Weighted clusters for the transverse-field Ising ferromagnet on a modulated simple cubic lattice, J = (−0.5, −1), h = 3

Spins 1/2 with Pauli matrices X, Y, Z sit on an infinite simple cubic lattice with a periodic pattern of couplings. Its 3D cell has three sites (A1 to A3), and A3(0,0,1) is A3 shifted by (0,0,1) cells. Each cell's nine bonds form two symmetry classes:
class 1, J₁ = −0.5: A1–A2, A1–A3, A2–A3(0,0,1) (making chains)
class 2, J₂ = −1: A1–A2(1,0,0), A1–A2(1,−1,0), A1–A3(0,−1,0), A1–A3(1,−1,0), A2–A3(−1,0,1), A2–A3(0,−1,1) (making a connected net)
H = Σ J ZᵢZⱼ − h Σ Xᵢ counts each bond once, with h = 3. Bound the ground-state energy per site, e.

Bounds are rounded outwards (lower ones down, upper ones up), and a tiny safety margin can shift even round values. Unless stated otherwise, gaps and percentages come from the printed numbers.

Let z₁, z₂ be the means of ⟨ZZ⟩ over each class and x that of ⟨X⟩ over the sites. Then e = −0.5 z₁ − 2z₂ − 3x. A site's X term anticommutes with its half of its bonds, of norm 2.5. Their squares add, so e ≥ −√(3² + 2.5²) ≥ −3.9052.

Any state bounds e from above. These repeat a unit along the given cell vectors, perhaps with commuting or disjoint gates on top, so that interval arithmetic can evaluate them on the infinite lattice.
optimized unit | repeated by | e ≤
three unentangled spins | (1,0,0) (0,1,0) (0,0,1) | −3.4 + 10⁻⁶
three spins with 9 commuting gates exp(−iθSᶻSᶻ), one a bond, in local axes | (1,0,0) (0,1,0) (0,0,1) | −3.4181
one 15-site cluster | (1,0,1) (1,−1,−1) (0,2,−1) | −3.4105
one 15-site cluster joined by three 4-site and one 3-site gate | (1,0,1) (1,−1,−1) (0,2,−1) | −3.4168

For Anderson's cluster bound, spread one cell's total couplings, −1.5 for z₁, −6 for z₂ and −9 for x, over the matching terms in a cluster, to make an operator W. Averaged over its symmetry copies, ⟨W⟩ = 3e in the ground state, so e ≥ λ/3 for its lowest eigenvalue λ. The weights can be tuned, and other terms added with weights that cancel over equivalent places, since neither changes that average. These are six of 50 clusters tried with tuned weights, each the best trade-off of bound and simplicity in its size range, except IV, picked as a weaker contrast:
I, A1 with four of its six neighbours: A1, A2, A3, A2(1,−1,0), A3(1,−1,0)
II, a class-2 bond with five of its ten neighbours: A1, A2(1,0,0), A1(0,1,0), A3, A2, A3(0,0,1), A3(1,−1,1)
III, a class-2 bond with seven of its ten neighbours: A1, A2(1,0,0), A1(0,1,0), A3, A2, A3(0,0,1), A2(1,−1,0), A3(1,−1,1), A1(1,0,0)
IV, a square with four of its 16 neighbours and one further site: A1, A2, A3(0,0,1), A2(1,0,0), A1(−1,0,0), A3(−1,0,1), A2(−1,0,0), A1(0,1,0), A3(1,−1,1)
V, A1 with its six neighbours and four further sites: A1, A2, A3, A2(1,−1,0), A3(1,−1,0), A2(1,0,0), A3(0,−1,0), A1(−1,0,0), A1(0,1,0), A1(1,0,0), A1(0,−1,0)
VI, A1 with its six neighbours and six further sites: A1, A2, A3, A2(1,−1,0), A3(1,−1,0), A2(1,0,0), A3(0,−1,0), A1(−1,0,0), A1(0,1,0), A1(1,0,0), A1(0,−1,0), A2(1,0,−1), A3(0,−1,1)

The table has certified lower bounds on e, with the number of free weights in brackets. The gap is from a row's best bound to the best trial state's energy, relative to that energy's magnitude, 3.4181.
cluster | sites | bonds by class | equal weights | tuned weights | added pair terms | added three-site terms | gap | seconds
I | 5 | 2+2 | −3.8583 | −3.5626 (2) | −3.5570 (5) | none free | 4.1% | 0.1
II | 7 | 3+5 | −3.6242 | −3.4958 (12) | −3.4879 (39) | −3.4874 (124) | 2.0% | 2
III | 9 | 5+6 | −3.6766 | −3.4647 (17) | −3.4518 (77) | not run | 0.99% | 8
IV | 9 | 4+6 | −3.6253 | −3.4848 (8) | −3.4806 (23) | −3.4805 (42) | 1.8% | 1
V | 11 | 4+10 | −3.5534 | −3.4496 (10) | −3.4413 (50) | not run | 0.68% | 8
VI | 13 | 4+14 | −3.5221 | −3.4418 (13) | −3.4324 (69) | not run | 0.42% | 55
On VI, tuned weights close 77% of the gap from −3.5221 and added pair terms 9.0%.

Number the sites of V from 1 to 11. Each row's terms share its weight evenly.
for | terms | equal weight | mean in a ground state of that W | tuned weight
z₁ | 1–2, 1–3 | −0.75 | 0.522 | −1.3
z₁ | 6–10, 7–11 | −0.75 | 0.476 | −0.2
z₂ | 1–4, 1–5 | −1.2 | 0.603 | −2.4
z₂ | 1–6, 1–7 | −1.2 | 0.660 | −2.6
z₂ | 2–8, 3–9 | −1.2 | 0.503 | −0.1
z₂ | 4–11, 5–10 | −1.2 | 0.507 | −0.4
z₂ | 6–9, 7–8 | −1.2 | 0.544 | −0.5
x | 1 | −9/11 | 0.474 | −4.1
x | 2, 3 | −18/11 | 0.793 | −0.8
x | 4, 5 | −18/11 | 0.736 | −1.6
x | 6, 7 | −18/11 | 0.665 | −1.9
x | 8, 9 | −18/11 | 0.759 | −0.3
x | 10, 11 | −18/11 | 0.801 | −0.3
Equal weights let x be 0.474 on site 1 but 0.801 on the equivalent site 10. Tuning gives these two terms the weights −4.1 and −0.15, and both means become 0.682 in a mixture of the tuned W's lowest states. With these rounded weights, interval Cholesky factorization proves W ≥ −10.3493, so e ≥ −3.4498. The table's −3.4496 comes from a separate certificate, with the weights tuned to seven decimals.

That optimum still tells apart operators that the lattice makes equivalent. Added terms equalize the sets (a), (b) and (c) in turn, each the best of up to four tried, using ten of the 40 further free weights.
set | added terms | mean just before its turn | weight
(a) | Z₁Z₉, Z₁Z₈ | 0.511 | −1
(a) | Z₁Z₁₀, Z₁Z₁₁ | 0.512 | −0.7
(a) | Z₂Z₄, Z₃Z₅ | 0.544 | 0.5
(a) | Z₄Z₆, Z₅Z₇ | 0.543 | 1.2
(b) | Y₁Y₉, Y₁Y₈ | −0.017 | −0.4
(b) | Y₁Y₁₀, Y₁Y₁₁ | −0.016 | −0.2
(b) | Y₂Y₄, Y₃Y₅ | 0.001 | 0.2
(b) | Y₄Y₆, Y₅Y₇ | −0.001 | 0.4
(c) | Y₁Y₄, Y₁Y₅ | −0.094 | −0.4
(c) | Y₁Y₆, Y₁Y₇ | −0.092 | −0.2
(c) | Y₂Y₈, Y₃Y₉ | −0.076 | 0.2
(c) | Y₅Y₁₀, Y₄Y₁₁ | −0.084 | 0.2
(c) | Y₇Y₈, Y₆Y₉ | −0.081 | 0.2
The 13 earlier weights are now −1.5, 0, −3.5, −3.3, 0.4, 0.2, 0.2, −6.4, −0.3, −0.8, −1, −0.2, −0.3. With this rounding, W ≥ −10.3306, so e ≥ −3.4436, a gain of 0.0062. With unrounded weights, the three steps bring 55%, 25% and 20% of the gain. The table's −3.4413 comes from a separate certificate, with all 50 free weights tuned to seven decimals.

The best lower bound is the table's entry for VI with added pair terms, whose certificate isn't printed. So −3.4324 ≤ e ≤ −3.4181, which is 0.0181 to 0.0324 below the unentangled state's −3.4. Quantum Monte Carlo on 1152 sites at temperature 1/10 gives an uncertified −3.4200 ± 0.0008.
uncertified mean | optimum of cluster VI | best trial state | difference × coefficient in e
z₁ | 0.5691 | 0.6097 | −0.0203
z₂ | 0.5851 | 0.6201 | −0.0700
x | 0.6592 | 0.6244 | 0.1044
The last column adds up to 0.0141, which differs from cluster VI's gap of 0.0143 owing to rounding.

Retuning cluster V, without added terms, at other values of h gives these bounds, beside its uncertified means:
h | e ≥ | z₁ | z₂ | x
0 | −2.5001 | 1.00 | 1.00 | 0.00
1 | −2.6005 | 0.96 | 0.96 | 0.20
2 | −2.9071 | 0.83 | 0.83 | 0.42
4 | −4.2486 | 0.25 | 0.29 | 0.88
5 | −5.1698 | 0.14 | 0.18 | 0.95
7 | −7.1050 | 0.07 | 0.10 | 0.98
Used as a trial state at another h, the original ground state has energy e + (−x)(h − 3), which can't be below that row's bound. Since e ≤ −3.4181, h = 4 gives x ≤ (−4.2486 + 3.4181)/(−1) ≤ 0.831 and h = 2 gives x ≥ (−2.9071 + 3.4181)/1 ≥ 0.511.